The order of the levels of a Woods–Saxon model of the protons in ¹⁸⁴W

In the continuum in three dimensions, H = −21∇² + V(r), in MeV and fm, with V(r) = −57/(1 + e^(1.5(r − 7.2))). The spin–orbit term −0.7(ℓ·s)V′/r is added, and so is the field of a uniformly charged ball of radius 7.2, which is 105/r outside it. The parameters are round model values. A level's label starts with its number of radial nodes plus one. In what order do the bound levels come, as 74 spin-½ particles fill them, and how short a proof does each step have?

Bounds are rounded outwards (lower ones down, upper ones up), and each staircase's heights away from the curve that it bounds, sometimes with an extra margin. Gaps between levels come from the printed numbers.

At a fixed energy ε, the reduced radial function obeys w″ = Qw, with Q = ℓ(ℓ + 1)/r² + (U − ε)/21 and U the whole potential. By Sturm's theorem its zeros count the sector's levels below ε, and raising Q can only remove zeros. So a staircase above Q can prove that one level is below ε, and a staircase below Q that the next is above. The table lists consecutive levels from a validated integration, leaving out the deepest, with the running number of states. It then gives the gap to the next level, between the middles of their intervals and relative to the lower one's binding energy, a separating ε, and the fewest steps found for the two staircases, with at most 60 each and round radii.

level | E between | states | gap | ε | steps
1f5/2 | −16.38 and −16.37 | 34 | 12% | −15.4 | 26 + 38
2p3/2 | −14.48 and −14.47 | 38 | 7.1% | – | none found
2p1/2 | −13.452 and −13.451 | 40 | 3.2% | – | none found
1g9/2 | −13.017 and −13.016 | 50 | 31% | −11 | 14 + 10
1g7/2 | −9.044 and −9.043 | 58 | 15% | – | none found
2d5/2 | −7.654 and −7.653 | 64 | 13% | – | none found
1h11/2 | −6.621 and −6.620 | 76 | 15% | – | none found
2d3/2 | −5.633 and −5.632 | 80 | 6.0% | – | none found
3s1/2 | −5.296 and −5.295 | 82 | 83% | −3 | 8 + 11
1h9/2 | −0.9138 and −0.9137 | 92 | – | – | –
In this model the 74 particles leave two places free in 1h11/2.

Two of these pairs of staircases are written out below. On a step of height ±k², let a be k times its length. Then y = w′/w becomes k(y + k tanh a)/(k + y tanh a) for +k², and k(y − k tan a)/(k + y tan a) for −k². w starts at zero, and the last step adds a zero if it's entered with y < −k. A wall is an infinitely high step, which starts w at zero or ends the count. Each row gives the radius where a step ends, its height (proved in interval arithmetic), a, the new y and the zeros so far. The proof itself uses unrounded a and y.

For 1g9/2 < −11, ℓ = 4 and ℓ·s = 2, and a staircase above Q must give at least one zero:
r | height | a | y | zeros
2.35 | wall | – | ∞ | 0
3.2 | 2.436 | 1.327 | 1.797 | 0
3.7 | 0.739 | 0.4298 | 1.162 | 0
4.1 | 0.227 | 0.1906 | 0.8576 | 0
4.5 | −0.058 | 0.09633 | 0.6207 | 0
4.9 | −0.271 | 0.2082 | 0.4080 | 0
5.3 | −0.427 | 0.2614 | 0.1998 | 0
6.2 | −0.527 | 0.6534 | −0.2940 | 0
6.5 | −0.423 | 0.1951 | −0.4640 | 0
6.8 | −0.255 | 0.1515 | −0.6293 | 0
7.1 | −0.033 | 0.05450 | −0.7882 | 0
7.5 | 0.309 | 0.2224 | −0.9664 | 0
8 | 0.707 | 0.4204 | −1.164 | 0
∞ | 1.178 | – | k ≈ 1.085 | 1

For 1g7/2 > −11, ℓ = 4 and ℓ·s = −5/2, and a staircase below Q must give no zeros:
r | height | a | y | zeros
2.9 | 1.181 | 3.152 | 1.091 | 0
3.5 | 0.42 | 0.3888 | 0.8198 | 0
3.9 | 0.096 | 0.1239 | 0.6469 | 0
4.3 | −0.136 | 0.1475 | 0.4697 | 0
4.7 | −0.296 | 0.2176 | 0.2934 | 0
6 | −0.41 | 0.8324 | −0.2728 | 0
6.4 | −0.305 | 0.2209 | −0.4464 | 0
6.8 | −0.109 | 0.1321 | −0.5975 | 0
7.2 | 0.175 | 0.1673 | −0.6920 | 0
∞ | 0.494 | – | k ≈ 0.7029 | 0

For 3s1/2 < −3, ℓ = 0 and ℓ·s = 0, and a staircase above Q must give at least three zeros:
r | height | a | y | zeros
3.2 | −1.52 | 3.945 | 1.189 | 1
5.1 | −1.59 | 2.396 | 18.22 | 2
6.2 | −1.29 | 1.249 | 0.3012 | 2
6.7 | −0.95 | 0.4873 | −0.1851 | 2
7 | −0.7 | 0.2510 | −0.4237 | 2
7.4 | −0.33 | 0.2298 | −0.6744 | 2
8 | 0.14 | 0.2245 | −0.9829 | 2
∞ | 0.61 | – | k ≈ 0.7810 | 3

For 1h9/2 > −3, ℓ = 5 and ℓ·s = −3, and a staircase below Q must give no zeros:
r | height | a | y | zeros
3.3 | 1.167 | 3.565 | 1.082 | 0
3.9 | 0.375 | 0.3674 | 0.8001 | 0
4.4 | −0.042 | 0.1025 | 0.5559 | 0
4.8 | −0.264 | 0.2055 | 0.3662 | 0
6.2 | −0.442 | 0.9308 | −0.3027 | 0
6.5 | −0.306 | 0.1660 | −0.4353 | 0
6.8 | −0.147 | 0.1150 | −0.5520 | 0
7.2 | 0.058 | 0.09633 | −0.6781 | 0
7.9 | 0.355 | 0.4171 | −0.8042 | 0
12 | 0.76 | 3.574 | 0.8385 | 0
∞ | 0.142 | – | k ≈ 0.3768 | 0